Lower bounds from smaller clusters, for K⁺ π⁺ K⁻ π⁻

Four point charges move in continuous three-dimensional space, with H = Σ pᵢ²/2mᵢ + Σᵢ<ⱼ qᵢqⱼ/rᵢⱼ and ħ = 1. Particles 1 to 4 are K⁺, K⁻, π⁺, π⁻, with charges +1, −1, +1, −1 and masses 4.672, 4.672, 1.321, 1.321 in muon masses, so that energies are in muonic hartree. Only Coulomb forces act, and nothing decays. E is the bottom of the spectrum, at zero total momentum. Labels such as 12 name groups of particles. Bound E by splitting H.

Bounds are rounded outwards (lower ones down, upper ones up), with each ν in the sums over pairs rounded down. Gaps, and percentages of them, come from the printed numbers.

If H is split into pieces, E is at least the sum of their ground energies. An attraction −g/r with kinetic energy νk²/2, where the momentum k is conjugate to the separation, has the ground energy −g²/(2ν). An isolated pair has ν = 1/mᵢ + 1/mⱼ:
attracting pairs | g | ν | energy alone
12 | 1 | 1/4.672 + 1/4.672 | −1.168
14, 23 | 1 | 1/4.672 + 1/1.321 | −0.5149
34 | 1 | 1/1.321 + 1/1.321 | −0.3303

Drop the repulsions (13, 24) and divide each particle's kinetic energy equally among its attractions. Rounded down, the pairs get ν₁₂ = 0.2140; ν₁₄ = ν₂₃ = 0.4855; ν₃₄ = 0.7570, so E ≥ −½[1/0.2140 + 2 × 1/0.4855 + 1/0.7570] ≥ −5.0567. Better, particle 1 gives all to 12; 2 gives all to 12; 3 gives 0.67 to 23 and 0.33 to 34; 4 gives 0.67 to 14 and 0.33 to 34. Then ν₁₂ = 0.4280; ν₁₄ = ν₂₃ = 0.5071; ν₃₄ = 0.4996, and E ≥ −½[1/0.4280 + 2 × 1/0.5071 + 1/0.4996] ≥ −4.1411.

At zero total momentum p₁ can be eliminated, and any combination Σcₙpₙ with cⱼ − cᵢ = 1 (and c₁ = 0) is conjugate to the separation of i and j. A semidefinite program picks
k₁₂ = p₂ + 0.606p₃ + 0.394p₄, ν₁₂ = 0.401
k₁₄ = 0.131p₂ + 0.312p₃ + p₄, ν₁₄ = 0.695
k₂₃ = −0.131p₂ + 0.869p₃ + 0.181p₄, ν₂₃ = 0.695
k₃₄ = −0.049p₂ − 0.524p₃ + 0.476p₄, ν₃₄ = 0.836
To three decimals, Σνk² is 0.427p₂² + 0.969p₃² + 0.969p₄² + 0.428p₂·p₃ + 0.426p₂·p₄ + 0.427p₃·p₄, and twice the kinetic energy is 0.428p₂² + 0.971p₃² + 0.971p₄² + 0.428p₂·p₃ + 0.428p₂·p₄ + 0.428p₃·p₄. Unrounded, the latter minus the former is positive semidefinite. So E ≥ −½[1/0.401 + 2 × 1/0.695 + 1/0.836] ≥ −3.2839.

A triple can also keep part of a repulsion. Each takes a positive part of the kinetic form, which fixes its three ν (rounded here, with their shares of the isolated values; the rest of each is spent in triples that lack that pair). Its energy is at least inf (hφ)/φ for its Hamiltonian h and any φ > 0 (Barta). Here log φ is a polynomial of 255 terms in compactified distances, and Bernstein expansions verify the infimum. With optimized shares:
124 (and likewise 123): potential −0.5/r₁₂ − 0.77/r₁₄ + 0.74/r₂₄, with ν₁₂ = 0.2136 (50%), ν₁₄ = 0.4994 (51%), ν₂₄ = 0.1861 (19%). Its pair 14 alone would have −0.5936, and the triple is above −0.59941.
234 (and likewise 134): potential −0.23/r₂₃ − 0.5/r₃₄ + 0.26/r₂₄, with ν₂₃ = 0.3573 (37%), ν₃₄ = 0.7105 (47%), ν₂₄ = 0.0787 (8.1%). Its pair 34 alone would have −0.1759, and the triple is above −0.17693.
So E ≥ −2 × 0.59941 − 2 × 0.17693 ≥ −1.5527.

Alternatively, keep all six forces. At each distance R of its nuclei, a hydrogen molecule's electrons lie above the clamped curve W(R), which includes 1/R and is bounded below separately. Let −ε(s) be the resulting lower bound on the nuclear motion sk²/2 + W, so that ε(0) = 1.1746. Let 2 and 4 play the molecule's electrons, with an inverse mass of at least a = 0.214, and keep only the relative motion of 1 and 3, whose inverse masses, rounded down, add up to ν = 0.971. Scaling gives s = ν/a ≥ 4.5, and E ≥ −ε/a = −1.0118/0.214 ≥ −4.7281. Better, give a share θ of the whole potential to this molecule, with a = 0.214, and the rest to a second, of opposite charges, in which 1 and 3 play the electrons, with inverse mass b = 0.214. What is left lets the nuclei vibrate with s = (0.971 − 2b)/a ≥ 2.5 and (0.971 − 2a)/b ≥ 2.5. So E ≥ −1.0118θ²/a − 1.0118(1 − θ)²/b, whose maximum, near θ = 0.500, is at least −2.3641. The value ε = 1.0118 isn't set by the well, but is all that is proved about W beyond R = 170.

From above, the separately calculated fragments 12 + 34 give E ≤ −1.4982, which 200 correlated Gaussians don't improve. Relative to that energy:
pieces | E ≥ | gap | seconds
pairs, equal shares | −5.0567 | 238% | –
pairs, tuned shares | −4.1411 | 176% | –
pairs, mixed momenta | −3.2839 | 119% | 0.02
triples | −1.5527 | 3.6% | 37
one hydrogen molecule | −4.7281 | 216% | –
two hydrogen molecules | −2.3641 | 58% | –
Thus −1.5527 ≤ E ≤ −1.4982, from the row for triples. Triples close 97% of the gap that pairs leave.

The rest is uncertified. The triples' own trial energies add up to −1.5391, so up to about 25% of their gap comes from bounding them, and the rest from the splitting. With the repulsions dropped, the best triples would give about −3.21. The last column is the loss, relative to |E|, of the best splitting without that triple and its copies.
triple | loss without it
124 (×2) | 50%
234 (×2) | 12%